Two-electron density-matrix bounds for difluoramine (NHF₂) with N–F at 1.6 Å, (6e, 6o)

The model geometry is Cs, with these bond lengths in Å: each N–F 1.37; N–H 1.03. Angles: F1–N–F2 104°, H–N–F1 101°. From there N–F1 and N–F2 are set to 1.6 Å, the pieces moving rigidly. H is the Coulomb Hamiltonian of 6 electrons in the 6 natural orbitals of a ¹A′ CASSCF/cc-pVDZ solution, with 10 inner orbitals (6 a′, 4 a″) kept full. This finite model is defined by its integrals in double precision, and its lower bounds say nothing about the continuum.

Orbitals (Cs labels; main atomic weights):
1 (a′): σ(N–H); N 2p 57%, H 1s 34%
2 (a″): σ(N–F); F 2p 66%, N 2p 34%
3 (a′): σ(N–F); F 2p 56%, N 2p 42%
4 (a′): σ*(N–F); N 2p 47%, F 2p 40%
5 (a″): σ*(N–F); N 2p 62%, F 2p 33%
6 (a′): σ*(N–H); H 1s 58%, N 2p 26%

The determinant Φ with occupations |222000⟩ lies at −253.6866 hartree. E is H's lowest singlet eigenvalue, in millihartree (mEh) from there, and −E will be called the correlation energy. How closely does each positivity condition bound E, and what does it forbid?

Energy bounds are rounded outwards (lower ones down, upper ones up). The gaps and percentages that follow come from the printed numbers, and are rounded down where marked ≥.

⟨H⟩ is linear in the one- and two-electron density matrices (the moments), so its minimum under conditions that every state obeys is a lower bound, here certified in interval arithmetic. The minimizing moments are called the optimum. With annihilators a, occupations n = a†a and their total N, ⟨B†B⟩ ≥ 0 for any linear combination B of monomials aa (D), a†a† (Q) or a†a (G). For aaa (T1) or a†aa (T2), the three-electron terms cancel in ⟨B†B + BB†⟩ ≥ 0. The moments are spin-invariant, and obey the sum rules ⟨X(N − 6)⟩ = ⟨XS_z⟩ = 0 for X = 1 or a†a. So the 6 electrons form 6 singlet and 9 triplet pairs, as do the 6 holes. The 204 distinct moments fill blocks of these sizes.
operators | A′ | A″
D, Q, spin 0 | 13 | 8
D, Q, spin 1 | 7 | 8
G, spin 0 | 20 | 16
G, spin 1 | 20 | 16
T1, spin 1/2 | 36 | 34
T1, spin 3/2 | 8 | 12
T2, spin 1/2 | 112 | 104
T2, spin 3/2 | 44 | 46

H couples Φ by V = 248 mEh to a function with occupations |211110⟩ that lies Δ = 1262 above it, so those two alone reach about Δ/2 − √(V² + Δ²/4) = −47. Full CI (95 ¹A′ functions) gives a state Ψ with the leading weights |222000⟩ 0.880, |211110⟩ 0.048, |220200⟩ 0.022, |202020⟩ 0.016, |202200⟩ 0.011, |022002⟩ 0.0079 and occupations 1.975, 1.889, 1.886, 0.124, 0.101, 0.024. Ψ proves E ≤ −152.126 and is numerically exact, so a lower bound's gap to that is its own slack. Among cheaper upper bounds, CISD (31 functions) gives −141.1, CISDT (64 functions) gives −142.5 and CISDTQ (89 functions) gives −151.81.

In the ladder, Pauli caps each spin orbital at one electron. An eigenvalue is the least value of a condition's mean square over B with coefficients of norm 1, and the last column has those below −10⁻⁵ of the next two conditions, at each optimum.
conditions | E ≥ | gap | gap over −E | seconds | eigenvalues
D | −1662 | 1509.874 | 993% | 0.03 | Q −1.9, G −5.7
D+Pauli | −1423 | 1270.874 | 835% | 0.02 | Q −0.99, G −2.3
DQ | −449 | 296.874 | 195% | 0.03 | G −1.0, T1 −0.22
DG | −162.52 | 10.394 | 6.8% | 0.05 | Q −0.040, T1 −0.038
DQG | −159.49 | 7.364 | 4.8% | 0.07 | T1 −0.0095, T2 −0.015
DQG+T1 | −154.49 | 2.364 | 1.6% | 0.1 | T2 −0.0028
DQG+T2 | −152.414 | 0.288 | 0.19% | 0.4 | T1 −0.00002
DQG+T1+T2 | −152.411 | 0.285 | 0.19% | 0.6 | –

D alone lets orbital 1 [σ(N–H)] hold 2.81 electrons, and Pauli closes 16% of the D gap.

The D+Pauli optimum violates Q, for example on orbital 1 [σ(N–H)]. For B = a†₁↑a†₁↓, B†B = (1−n₁↑)(1−n₁↓) = 1 − n₁↑ − n₁↓ + n₁↑n₁↓ has the mean 0.010 in Ψ, but −0.894 in that optimum. In all, Q closes 77% of the D+Pauli gap. Imposing this inequality alone gives E ≥ −1189, or 24% of the gain from Q.

The DQ optimum violates G, for example on orbitals 1 [σ(N–H)], 2, 3 [σ(N–F)], 4, 5 [σ*(N–F)] and 6 [σ*(N–H)]. Take B₁ = a†₄↓a₃↓, B₂ = a†₂↑a₅↑ and B₃ = a†₁↑a₆↑.
rounded mean of | Ψ | DQ
B₁†B₁ = n₃↓(1−n₄↓) = n₃↓ − n₃↓n₄↓ | 0.920 | 0.898
B₂†B₂ = (1−n₂↑)n₅↑ = n₅↑ − n₂↑n₅↑ | 0.033 | 0.104
B₃†B₃ = (1−n₁↑)n₆↑ = n₆↑ − n₁↑n₆↑ | 0.011 | 0.091
B₁†B₂ = a†₃↓a₄↓a†₂↑a₅↑ = −a†₂↑a†₃↓a₅↑a₄↓ | 0.113 | 0.306
B₁†B₃ = a†₃↓a₄↓a†₁↑a₆↑ = −a†₁↑a†₃↓a₆↑a₄↓ | 0.027 | 0.294
B₂†B₃ = a†₅↑a₂↑a†₁↑a₆↑ = −a†₁↑a†₅↑a₆↑a₂↑ | 0.009 | −0.002
For B = B₁ − 2B₂ − 2B₃, the last column gives ⟨B†B⟩ = 0.898 + 4×0.104 + 4×0.091 − 4×0.306 − 4×0.294 − 8×0.002 = −0.738, against 0.608 in Ψ. In all, G closes 98% of the DQ gap. Imposing this 3×3 block alone gives E ≥ −424, or 8.6% of the gain from G.

The DG optimum violates Q, for example on orbitals 1 [σ(N–H)], 3 [σ(N–F)] and 4 [σ*(N–F)]. Take B₁ = a†₄↑a†₄↓, B₂ = a†₃↑a†₃↓ and B₃ = a†₁↑a†₁↓.
rounded mean of | Ψ | DG
B₁†B₁ = (1−n₄↑)(1−n₄↓) = 1 − n₄↑ − n₄↓ + n₄↑n₄↓ | 0.912 | 0.915
B₂†B₂ = (1−n₃↑)(1−n₃↓) = 1 − n₃↑ − n₃↓ + n₃↑n₃↓ | 0.031 | 0.034
B₃†B₃ = (1−n₁↑)(1−n₁↓) = 1 − n₁↑ − n₁↓ + n₁↑n₁↓ | 0.010 | 0.012
B₁†B₂ = a₄↓a₄↑a†₃↑a†₃↓ = a†₃↑a†₃↓a₄↓a₄↑ | −0.148 | −0.178
B₁†B₃ = a₄↓a₄↑a†₁↑a†₁↓ = a†₁↑a†₁↓a₄↓a₄↑ | −0.012 | −0.048
B₂†B₃ = a₃↓a₃↑a†₁↑a†₁↓ = a†₁↑a†₁↓a₃↓a₃↑ | 0.003 | −0.009
For B = B₁ + 4B₂ + 3B₃, the last column gives ⟨B†B⟩ = 0.915 + 16×0.034 + 9×0.012 − 8×0.178 − 6×0.048 − 24×0.009 = −0.361, against 0.314 in Ψ. In all, Q closes 29% of the DG gap. Imposing this 3×3 block alone gives E ≥ −162.35, or 5.6% of the gain from Q. All of Q on these 3 orbitals gives E ≥ −162.17, or 12% of that gain.

The DQG optimum violates T1, for example on orbitals 2 [σ(N–F)] and 4, 5 [σ*(N–F)]. Take B₁ = a₄↓a₄↑a₂↑ and B₂ = a₅↓a₅↑a₂↑ (braces are anticommutators).
rounded mean of | Ψ | DQG
{B₁†, B₁} = n₂↑n₄↑n₄↓ + (1−n₂↑)(1−n₄↑)(1−n₄↓) = 1 − n₂↑ − n₄↑ − n₄↓ + n₂↑n₄↑ + n₂↑n₄↓ + n₄↑n₄↓ | 0.040 | 0.046
{B₂†, B₂} = n₂↑n₅↑n₅↓ + (1−n₂↑)(1−n₅↑)(1−n₅↓) | 0.017 | 0.011
{B₁†, B₂} = [n₂↑ + (1−n₂↑)]a†₄↑a†₄↓a₅↓a₅↑ = a†₄↑a†₄↓a₅↓a₅↑ | 0.024 | 0.030
In the last column the cross term's size exceeds the Cauchy–Schwarz limit √(0.046×0.011) = 0.022. For B = B₁ − 2B₂, ⟨B†B + BB†⟩ = 0.046 + 4×0.011 − 4×0.030 = −0.030, against 0.012 in Ψ. In all, T1 closes 68% of the DQG gap. Imposing this 2×2 block alone gives E ≥ −159.15, or 6.8% of the gain from T1. All of T1 on these 3 orbitals gives E ≥ −159.15, or 6.8% of that gain.

The DQG optimum violates T2, for example on orbitals 3 [σ(N–F)] and 4, 5 [σ*(N–F)]. Take B₁ = a†₄↓a₅↑a₃↑ and B₂ = a†₅↓a₄↑a₃↑.
rounded mean of | Ψ | DQG
{B₁†, B₁} = n₃↑(1−n₄↓)n₅↑ + (1−n₃↑)n₄↓(1−n₅↑) = n₄↓ − n₃↑n₄↓ + n₃↑n₅↑ − n₄↓n₅↑ | 0.040 | 0.049
{B₂†, B₂} = n₃↑n₄↑(1−n₅↓) + (1−n₃↑)(1−n₄↑)n₅↓ | 0.017 | 0.010
{B₁†, B₂} = −[n₃↑ + (1−n₃↑)]a†₅↑a†₅↓a₄↓a₄↑ = −a†₅↑a†₅↓a₄↓a₄↑ | −0.024 | −0.030
In the last column the cross term's size exceeds the Cauchy–Schwarz limit √(0.049×0.010) = 0.022. For B = B₁ + 2B₂, ⟨B†B + BB†⟩ = 0.049 + 4×0.010 − 4×0.030 = −0.031, against 0.012 in Ψ. In all, T2 closes 96% of the DQG gap. Imposing this 2×2 block alone gives E ≥ −158.99, or 7.1% of the gain from T2. All of T2 on these 3 orbitals gives E ≥ −158.68, or 11% of that gain.

The DQG+T1 optimum violates T2, for example on orbitals 1 [σ(N–H)], 2, 3 [σ(N–F)] and 6 [σ*(N–H)]. Take B₁ = a†₃↓a₃↑a₁↑, B₂ = a†₂↓a₂↑a₁↑ and B₃ = a†₆↓a₆↑a₁↑.
rounded mean of | Ψ | DQG+T1
{B₁†, B₁} = n₁↑n₃↑(1−n₃↓) + (1−n₁↑)(1−n₃↑)n₃↓ = n₃↓ + n₁↑n₃↑ − n₁↑n₃↓ − n₃↑n₃↓ | 0.02489 | 0.02612
{B₂†, B₂} = n₁↑n₂↑(1−n₂↓) + (1−n₁↑)(1−n₂↑)n₂↓ | 0.02480 | 0.02595
{B₃†, B₃} = n₁↑n₆↑(1−n₆↓) + (1−n₁↑)(1−n₆↑)n₆↓ | 0.00102 | 0.00104
{B₁†, B₂} = [n₁↑ + (1−n₁↑)]a†₂↓a†₃↑a₃↓a₂↑ = a†₂↓a†₃↑a₃↓a₂↑ | −0.02434 | −0.02595
{B₁†, B₃} = [n₁↑ + (1−n₁↑)]a†₃↑a†₆↓a₆↑a₃↓ = a†₃↑a†₆↓a₆↑a₃↓ | 0.00035 | 0.00065
{B₂†, B₃} = [n₁↑ + (1−n₁↑)]a†₂↑a†₆↓a₆↑a₂↓ = a†₂↑a†₆↓a₆↑a₂↓ | 0.00038 | 0.00064
For B = B₁ + B₂ − B₃, the last column gives ⟨B†B + BB†⟩ = 0.02612 + 0.02595 + 0.00104 − 2×0.02595 − 2×0.00065 − 2×0.00064 = −0.00137, against 0.00057 in Ψ. In all, T2 closes 88% of the DQG+T1 gap. Imposing this 3×3 block alone gives E ≥ −154.41, or 3.8% of the gain from T2. All of T2 on these 4 orbitals gives E ≥ −154.31, or 8.7% of that gain.

The optima's moments, here and above, are uncertified. In this selection, n with no arrow counts both spins, and S is an orbital's spin.
rounded mean of | Ψ | DQG+T1+T2 | DQG+T1 | DQG | DQ
n₁ | 1.975 | 1.975 | 1.973 | 1.971 | 1.817
n₂ | 1.889 | 1.889 | 1.887 | 1.887 | 1.792
n₃ | 1.886 | 1.885 | 1.883 | 1.876 | 1.797
n₄ | 0.124 | 0.124 | 0.128 | 0.128 | 0.204
n₅ | 0.101 | 0.102 | 0.104 | 0.109 | 0.208
n₆ | 0.024 | 0.024 | 0.025 | 0.028 | 0.183
a†₄↑a†₄↓a₃↓a₃↑ | −0.148 | −0.149 | −0.152 | −0.172 | −0.271
a†₅↑a†₅↓a₂↓a₂↑ | −0.127 | −0.128 | −0.132 | −0.152 | −0.276
a†₄↑a†₄↓a₂↓a₂↑ | −0.101 | −0.099 | −0.101 | −0.097 | −0.056
S₂·S₃ | −0.037 | −0.037 | −0.039 | −0.030 | −0.007
S₄·S₅ | −0.036 | −0.037 | −0.039 | −0.030 | −0.006

So −152.411 ≤ E ≤ −152.126. CISD provably holds at least 141.1/159.49 ≥ 88.4% of the correlation energy by DQG, and 141.1/152.411 ≥ 92.5% by DQG+T1+T2.